Is there a complete gap above band 1 of a hexagonal lattice with plane group p31m?

An atom in the infinite continuum has H = −∇² + V with

V = −[sin(2x − y) − sin(x − 2y) − sin(x + y)] − 0.6 [sin(3x − 2y) + sin(3x − y) − sin(2x − 3y) − sin(2x + y) − sin(x − 3y) − sin(x + 2y)].

The coordinates are the phases bᵢ·r of the cell's reciprocal basis, so ∇² = ∂x² + ∂x∂y + ∂y², with energies in units of ħ²b₁²/2m. Reciprocal vectors G = (h, j) have integer entries, and |G|² = h² + hj + j². Bound Δ = min E₂(k) − max E₁(k), over the whole Brillouin zone of the primitive cell.

Bounds are rounded outwards (lower ones down, upper ones up), and squared distances are rounded up. Percentages and bounds on Δ come from the printed numbers, unless marked “before rounding” or “by slope”.

Term by term V ≥ −(1×3 + 0.6×6) = −6.6, and subdividing the cell proves V ≥ v = −4.41. Treated as separate oscillators (uncertified), the wells give no gap above band 1, to the digits shown.

well at (in units of π) | per primitive cell | V | curvatures κ | quanta √(2κ) | lowest level
(0.49, 0.49) | 3 | −4.41 | 10.5, 12.6 | 4.58, 5.02 | 0.39
(0.32, 1.04) | 6 | −0.23 | 0.740, 3.73 | 1.22, 2.73 | 1.75

Symmetry and time reversal leave 1/12 of the zone, a triangle with corners Γ = (0, 0), M = (1/2, 0) and K = (1/3, 1/3), where |k|² ≤ 1/3. Plane waves up to a cutoff give upper bounds. On the rest H(k) ≥ d(G) = (|G| − |k|max)² − 4.41. If every d exceeds −0.4, subtracting Σ V|G⟩⟨G|V/(d + 0.4) over them (Schur) gives a lower matrix, whose levels below −0.4 are lower bounds at every k. Where a coarse search puts the edges, the two matrices give:

G² up to | waves | least d | E₁ at K | E₂ at M
3 | 13 | (√4 − 0.577)² − 4.41 ≈ −2.4 | ≤ −0.294, no lower bound | ≤ −0.098, no lower bound
4 | 19 | (√7 − 0.577)² − 4.41 ≈ −0.1 | [−10.205, −0.338] | [−4.203, −0.349]
13 | 55 | (√16 − 0.577)² − 4.41 ≈ 7.3 | [−0.702, −0.669] | [−0.591, −0.566]
27 | 97 | (√28 − 0.577)² − 4.41 ≈ 17.8 | [−0.68768, −0.68688] | [−0.5813, −0.5802]
49 | 187 | (√52 − 0.577)² − 4.41 ≈ 39.6 | [−0.687472, −0.687468] | [−0.580996, −0.580993]

With 187 waves, the symmetry points and corners show that Δ ≤ −0.58 + 0.688 = 0.108:

k | levels for V = 0 | E₁ | E₂
Γ | 0, 1 (×6) | [−0.773, −0.772] | [−0.495, −0.494]
M | 1/4 (×2) | [−0.700, −0.699] | [−0.581, −0.580]
K | 1/3 (×3) | [−0.688, −0.687] | [−0.560, −0.559]

In between, use that H(k) − |k|² is affine in k. Cut the domain into six cells and freeze the lowest state of each centre. Its energy is at least E₁ and convex in k, so the corners prove E₁ ≤ −0.657:

corners | top Ritz value there
Γ, (1/4, 0), (1/6, 1/6) | −0.756, −0.738, −0.725
(1/6, 1/6), (1/3, 1/12), (1/4, 1/4) | −0.728, −0.708, −0.694
(1/4, 0), M, (1/6, 1/6) | −0.736, −0.657, −0.724
(1/4, 1/4), (1/3, 1/12), K | −0.699, −0.697, −0.661
(1/3, 1/12), (5/12, 1/6), K | −0.692, −0.690, −0.666
(1/3, 1/12), M, (5/12, 1/6) | −0.701, −0.691, −0.686

For E₂, cut the domain afresh, and in each cell add to the lower matrix a large multiple of the projector on the centre's lowest state. That has rank one, so the least eigenvalue μ is still at most E₂. For any point c, μ − |k − c|² is concave in k, so its least value at the corners bounds the whole cell. With rounded entries this gives E₂ ≥ −0.597:

corners | μ there | c | squared distance to c | least difference
Γ, (1/4, 0), (1/6, 1/6) | −0.497, −0.530, −0.537 | (0.14, 0.11) | 0.048, 0.013, 0.006 | −0.545
(1/6, 1/6), (1/3, 1/12), K | −0.542, −0.562, −0.583 | (0.33, 0.25) | 0.048, 0.028, 0.008 | −0.591
(1/4, 0), (1/3, 1/12), (1/6, 1/6) | −0.530, −0.565, −0.535 | (1/3, 1/12) | 0.021, 0, 0.021 | −0.565
(1/4, 0), M, (1/3, 1/12) | −0.536, −0.596, −0.562 | (0.49, 0) | 0.058, 0.001, 0.019 | −0.597
(1/3, 1/12), (5/12, 1/6), K | −0.571, −0.578, −0.570 | (0.33, 0.21) | 0.016, 0.006, 0.016 | −0.587
(1/3, 1/12), M, (5/12, 1/6) | −0.569, −0.584, −0.578 | (0.47, 0.06) | 0.017, 0.003, 0.009 | −0.587

Conversely, E₁ ≥ −0.6874717 at K and E₂ ≤ −0.5809934 at M, so Δ ≤ 0.1064783. The slack is the distance to that, as a share of its size. Now bisect the worst cell repeatedly, each half keeping its parent's bound if that is better. Here the corner values and distances aren't rounded. For comparison, the last column uses only that √(E + 4.41) has slope at most 1 in k, with at least as many cells.

cells | max E₁ ≤ | min E₂ ≥ | Δ ≥ | slack | time | Δ ≥, by slope
1 + 1 | −0.606 | −0.645 | −0.039 | 137% | 69 ms | −2.525
6 + 6 | −0.657 | −0.596 | 0.061 | 43% | 0.5 s | −1.162
24 + 24 | −0.68705 | −0.58116 | 0.10589 | 0.55% | 2.4 s | −0.455
100 + 100 | −0.6874683 | −0.5809951 | 0.1064732 | 0.0048% | 10 s | −0.142

So 0.1064732 ≤ Δ ≤ 0.1064783, and the gap is complete. Before rounding, the cutoff's uncertainty in the two levels behind the upper bound makes up nearly all of this interval. Discarding the cells whose bounds rule them out puts the maximum within 0.0091 of K and the minimum within 0.0091 of M, up to symmetry, so the gap is indirect.

The same proof at other depths gives:

V scaled by | max E₁ | min E₂ | Δ
0.25 | [0.260, 0.261] | [0.210, 0.211] | [−0.051, −0.049]
0.5 | [0.052, 0.053] | [0.075, 0.076] | [0.022, 0.024]
0.75 | [−0.271, −0.270] | [−0.187, −0.186] | [0.083, 0.085]
1 | [−0.6874717, −0.6874683] | [−0.5809951, −0.5809934] | [0.1064732, 0.1064783]

The gap opens between 0.25 and 0.5 times this depth.